Freezing one spin at a time: a lower bound for a C₁₄H₁₄ dianion with one hexagon in the Hubbard model

The neutral parent is C₁₄H₁₄, with the SMILES C=CC=Cc1ccc(C=CC=C)cc1. Its 14 carbons, numbered in that order, have one π orbital each, and the 14 bonds are 1–2–…–12, 13–14, 5–14 and 8–13. The Hamiltonian is H = −t Σ hᵢⱼ + U Σ nᵢ↑nᵢ↓, where hᵢⱼ = Σσ (c†ᵢσ cⱼσ + h.c.) hops along a bond. Here t = 1 and U = 1, so energies are in units of t.

We bound E₀, the lowest energy of this finite lattice model with 16 π electrons, from below using only 14×14 matrices.

Bounds are rounded outwards (lower ones down, upper ones up), unless marked “about”. Gaps and percentages come from the printed numbers.

The Hückel levels are ±2.233, ±1.833, ±1.564, ±1.272, ±1, ±0.673 and ±0.365, so 16 free electrons close a shell below a gap of 0.308. Minimizing the one-body part and the interaction separately gives about −15.15. From above, the best determinant found gives −12.556 and a matrix-product state of bond dimension 200 gives E₀ ≤ −12.793, a correlation energy of 0.237.

Every multiplet has a state with eight electrons of each spin. Write H = H↑ + H↓, where H↑ has the up spins' one-body terms and half of the interaction. The down electrons don't move in H↑ (a Falicov–Kimball model), so its minimum is found by freezing them on eight atoms, raising those by 0.5, and filling the lowest eight levels. H↓ has the same minimum. There are 3,003 patterns, in 937 symmetry classes, and all were bounded in interval arithmetic in 0.09 s. These are the lowest eight and the highest two. A bond is cut if just one of its ends holds a frozen electron.

frozen on | equivalent patterns | bonds cut | moving electrons there | energy ≥
{2, 5, 6, 7, 8, 9, 11, 13} | 4 | 8 | 3.79 | −6.5455
{2, 4, 6, 7, 8, 11, 13, 14} | 2 | 9 | 3.82 | −6.5446
{2, 4, 6, 7, 9, 11, 13, 14} | 1 | 12 | 3.86 | −6.5349
{2, 4, 5, 6, 7, 9, 11, 13} | 4 | 11 | 3.85 | −6.5315
{2, 5, 7, 8, 9, 10, 11, 13} | 2 | 8 | 3.79 | −6.5308
{2, 5, 6, 7, 9, 10, 11, 13} | 4 | 9 | 3.81 | −6.5294
{2, 4, 5, 6, 7, 8, 11, 13} | 4 | 8 | 3.86 | −6.5286
{2, 4, 6, 7, 8, 9, 11, 13} | 4 | 9 | 3.87 | −6.5252
{1, 2, 3, 4, 5, 9, 10, 12} | 2 | 5 | 4.52 | −6.2486
{1, 3, 4, 5, 8, 9, 10, 12} | 1 | 8 | 4.51 | −6.2432

With {2, 5, 6, 7, 8, 9, 11, 13} frozen, the filled levels are −1.890, −1.574, −1.333, −0.940, −0.650, −0.483, −0.198 and 0.524, and the next is 0.930. Before rounding, the filled levels add up to the table's first energy, so E₀ ≥ 2×(−6.5455) = −13.0910. That closes 87% of the distance from −15.15 to the upper bound and leaves 126% of the correlation energy.

Nothing yet makes the frozen and the moving electrons share one density, as the two spins do at Sᶻ = 0 in any multiplet. Adding Σ wᵢ(nᵢ↑ − nᵢ↓) to H↑ and subtracting it from H↓ leaves H unchanged, and keeps the halves mirror images. A moving electron now pays wᵢ and a frozen one −wᵢ. The table gives mean densities per spin and atom for the pattern above, each rounded on its own, and tuned values of w, with w₁ = 0.

equivalent atoms | frozen | moving | trial state | w
1, 12 | 0 | 0.75 | 0.63 | 0
2, 11 | 1 | 0.43 | 0.54 | −0.08
3, 10 | 0 | 0.69 | 0.61 | −0.04
4, 9 | 1/2 | 0.56 | 0.58 | −0.04
5, 8 | 1 | 0.52 | 0.56 | −0.07
6, 7, 13, 14 | 3/4 | 0.52 | 0.54 | −0.07

lowest patterns now | bonds cut | filled levels' sum ≥ | Σw over the pattern | energy ≥
{2, 5, 7, 9, 10, 11, 12, 13} | 10 | −6.9136 | −0.45 | −6.4636
{3, 5, 7, 9, 10, 11, 12, 13} | 10 | −6.8706 | −0.41 | −6.4606
{1, 2, 4, 6, 9, 11, 12, 13} | 10 | −6.8405 | −0.38 | −6.4605
{1, 2, 4, 7, 9, 10, 12, 13} | 10 | −6.8005 | −0.34 | −6.4605
{3, 5, 7, 8, 9, 10, 12, 13} | 9 | −6.8599 | −0.4 | −6.4599
{2, 5, 7, 8, 9, 10, 12, 13} | 9 | −6.8997 | −0.44 | −6.4597

So E₀ ≥ 2×(−6.4636) = −12.9272, and the gap shrinks by 55%, to 57% of the correlation energy. For other U and electron numbers N the same steps give:

U | N | a lowest pattern at w = 0 | bonds cut | E₀ ≥ | with tuned w | E₀ ≤ (determinant)
−4 | 16 | {1, 3, 5, 7, 9, 10, 12, 13} | 13 | −40.923 | −40.681 | −38.145
0.5 | 16 | {2, 4, 6, 7, 8, 11, 13, 14} | 9 | −15.059 | −14.960 | −14.852
2 | 16 | {2, 5, 6, 7, 8, 9, 11, 13} | 8 | −9.539 | −9.260 | −8.020
4 | 16 | {2, 5, 6, 7, 8, 9, 11, 13} | 8 | −3.463 | −2.967 | −0.183
8 | 16 | {2, 5, 7, 8, 9, 10, 11, 13} | 8 | 6.596 | 7.167 | 10.516
16 | 16 | {2, 4, 5, 6, 7, 8, 9, 13} | 6 | 24.045 | 24.383 | 27.590
1 | 14 | {1, 3, 5, 7, 9, 11, 13} | 14 | −14.839 | −14.839 | −14.381
1 | 18 | {2, 3, 5, 6, 7, 8, 11, 13, 14} | 6 | −10.724 | −10.237 | −9.923